Ising square-lattice fragment of six spins with a staggered mode

With Pauli matrices X, Y, Z, and no cut-off on the quanta, whose energy is the unit,
H = h + a†a + gV(a + a†), g = 0.2,
h = X₁ + X₂ + X₃ + X₄ + X₅ + X₆ − 0.25(Z₁Z₂ + Z₂Z₃ + Z₂Z₅ + Z₃Z₄ + Z₄Z₅ + Z₅Z₆),
V = Z₁ − Z₂ + Z₃ − Z₄ + Z₅ − Z₆.
Enclose the lowest energy E.

Bounds are rounded outwards (lower ones down, upper ones up). Gaps come from the printed numbers.

h has the lowest level −6.0956. With |A|² = A†A, dropping |a + gV|² leaves h − 0.04V² ≥ −6.303, where
V² = 6 − 2(Z₁Z₂ − Z₁Z₃ + Z₁Z₄ − Z₁Z₅ + Z₁Z₆ + Z₂Z₃ − Z₂Z₄ + Z₂Z₅ − Z₂Z₆ + Z₃Z₄ − Z₃Z₅ + Z₃Z₆ + Z₄Z₅ − Z₄Z₆ + Z₅Z₆).
The bound ignores the commutators
C = [h, V] = −2i(Y₁ − Y₂ + Y₃ − Y₄ + Y₅ − Y₆),
D = [V, C] = −4(X₁ + X₂ + X₃ + X₄ + X₅ + X₆),
C†C = 24 − 8(Y₁Y₂ − Y₁Y₃ + Y₁Y₄ − Y₁Y₅ + Y₁Y₆ + Y₂Y₃ − Y₂Y₄ + Y₂Y₅ − Y₂Y₆ + Y₃Y₄ − Y₃Y₅ + Y₃Y₆ + Y₄Y₅ − Y₄Y₆ + Y₅Y₆).

Eigenstates have ⟨[H, Va]⟩ = ⟨(C − V)a − gV²⟩ = 0. Adding cg times this and its adjoint turns the square into |a + g(1 − c)V − gcC|², and leaves h − g²[(1 + c²)V² − c(1 − c)D + c²C†C]. Its lowest level, a lower bound on E for any c, is at least −6.230 at c = 0.1, −6.210 at 0.15, −6.201 at 0.2, −6.204 at 0.25 and −6.217 at 0.3 (near the best of eleven values tried, 30 ms in all). For c = 0.2 the operator is
h − 0.0416V² + 0.0064D − 0.0016C†C = −0.288 + 0.9744(X₁ + X₂ + X₃ + X₄ + X₅ + X₆) + 0.0128(Y₁Y₂ − Y₁Y₃ + Y₁Y₄ − Y₁Y₅ + Y₁Y₆ + Y₂Y₃ − Y₂Y₄ + Y₂Y₅ − Y₂Y₆ + Y₃Y₄ − Y₃Y₅ + Y₃Y₆ + Y₄Y₅ − Y₄Y₆ + Y₅Y₆) − 0.1668(Z₁Z₂ + Z₂Z₃ + Z₂Z₅ + Z₃Z₄ + Z₄Z₅ + Z₅Z₆) − 0.0832(Z₁Z₃ − Z₁Z₄ + Z₁Z₅ − Z₁Z₆ + Z₂Z₄ + Z₂Z₆ + Z₃Z₅ − Z₃Z₆ + Z₄Z₆).

The adiabatic bound works with the coordinate q = (a + a†)/2 instead. The zero-point energy of an oscillator of frequency κ gives a†a ≥ (1 − κ²)q² − (1 − κ)/2, and what is left can be minimized at each q. The lowest level of h + 0.4qV is concave in q, so it lies above its chords, and its slope is at most 2.4 in size. At q = 0, ±0.2, …, ±1.4 it is at least −6.096, −6.109, −6.146, −6.209, −6.295, −6.406, −6.54, −6.697. With κ = 0.65 the worst piece is −6.096 − 0.065q + 0.5775q² − 0.175, at q ≈ 0.056, so E ≥ −6.273. A finer and wider grid gives −6.186 at κ = 0.82, and a coherent state at q = 0 gives E ≤ −6.095.

Ritz gives −6.1513 with 1 quantum, −6.15636 with 2 and −6.1569240 with 4. From below, E ≥ x if every 64×64 pivot Fₙ = h + n − x − (n + 1)g²VFₙ₊₁⁻¹V is positive, where a completed square shows Fₙ ≥ n/2 for large n. With that and Ritz at 17 quanta, E is in [−6.1569282, −6.1569281] (0.1 s). Relative to the shift from h's level (≈ 0.0613) the gaps are 238% (square), 72% (commutator) and 47% (adiabatic).

uncertified means | h | V² | D | C†C
lowest level at c = 0 | −6.08 | 5.63 | 23.73 | 25.25
at c = 0.2 | −6.08 | 5.48 | 23.70 | 25.94
Ritz state, with ⟨a†a⟩ ≈ 0.025 | −6.04 | 5.20 | 23.49 | 28.98

As g varies, with the lower bounds on the left:
g | square | commutator (c) | adiabatic (κ) | E | coherent state
0.05 | −6.108 | −6.102 (0.2) | −6.101 (0.99) | [−6.100, −6.099] | −6.095
0.1 | −6.145 | −6.120 (0.2) | −6.116 (0.96) | [−6.110, −6.109] | −6.095
0.15 | −6.208 | −6.152 (0.2) | −6.146 (0.9) | [−6.129, −6.128] | −6.095
0.2 | −6.303 | −6.201 (0.2) | −6.186 (0.82) | [−6.157, −6.156] | −6.095
0.3 | −6.625 | −6.377 (0.25) | −6.323 (0.55) | [−6.261, −6.260] | −6.095
0.4 | −7.320 | −6.925 (0.2) | −6.894 (0.1) | [−6.626, −6.625] | −6.413